Temple and Schur bounds for Ni₄ as a cubane

All 4 sites are Ni²⁺ (s = 1). H = Σ J Sᵢ·Sⱼ over 6 bonds (model values, cm⁻¹):
J = 24 on 2–4
J = 18 on 1–3
J = 16 on 1–4
J = 4 on 1–2, 2–3, 3–4
Bound E(S), the lowest energy of total spin S, and find the ground state's spin.

Bounds are rounded outwards (lower ones down, upper ones up), and the terms of Schur's sum are rounded up. Errors and differences come from the printed numbers.

With S(…) summing spins, H is H₀ = 18 S₁·S₃ + 24 S₂·S₄ + 4 S(1,3)·S(2,4) plus V = 12 S₁·S₄. If S(1,3) and S(2,4) have spins a and b, H₀ has Kambe's levels ε = 7 a(a+1) + 10 b(b+1) + 2 S(S+1) − 84. Also 12 S₁·S₄ ≥ −12×1×(1 + 1) = −24.

By Weyl, a sector's nth level is at least its nth ε − 24; ρ is this bound for n = 2. Its first Kambe state has ⟨H⟩ = η ≥ E, where each bond of V adds J × projection factors × the dot product of the groups it joins. V's squared elements w to other states follow from 6j symbols, and only nonzero ones are listed. Temple gives E ≥ η − Σw/(ρ − η) if η < ρ. The Schur complement gives E ≥ L if L < ρ and Σ w/(ε − 24 − L) ≤ η − L.

S = 0, 3 multiplets: (a, b) = (0, 0) at ε = −84, (1, 1) at −50, (2, 2) at 18.
  η = −84 + 0 = −84, and ρ = −74.
  To (1, 1) at −50: w = 12²×4/3 = 192
  Temple: E ≥ −84 − 192/10 ≥ −103.20.
  Schur: L = −93.74 works, as 192/19.74 ≤ 9.727 ≤ 9.74.

S = 1, 6 multiplets: (a, b) = (1, 0) at ε = −66, (0, 1) at −60, (1, 1) at −46, (2, 1) at −18, …
  η = −66 + 0 = −66, and ρ = −84.
  To (0, 1) at −60: w = 12²×4/9 = 64
  To (1, 1) at −46: w = 12²×1/3 = 48
  To (2, 1) at −18: w = 12²×5/9 = 80
  Temple fails, as η ≥ ρ.
  Schur: L = −87.72 works, as 64/3.72 + 48/17.72 + 80/45.72 ≤ 17.205 + 2.709 + 1.75 = 21.664 ≤ 21.72.

Diagonalization certifies −89.7958 ≤ E(0) ≤ −89.7957. Errors from that upper end, relative to η − E ≈ −84 + 89.7957 = 5.7957, with Schur and Ritz keeping the lowest Kambe states exactly:
  Weyl: ≥ −108 (314%)
  Temple: ≥ −103.20 (231%)
  1 state: ≥ −93.74 (68%), ≤ −84 (100%)
  2 states: ≥ −89.8029 (0.12%), ≤ −89.697 (1.7%)
Second-order perturbation theory, −84 − 192/34 ≈ −89.65, is too high by 2.5% of η − E.

For other spins Weyl gives E(2) ≥ −62 from (1, 1), E(3) ≥ −22 from (2, 1), E(4) ≥ 34 from (2, 2). So S = 0 is lowest, by between −87.72 + 89.7957 = 2.0757 and −66 + 89.7958 = 23.7958 cm⁻¹.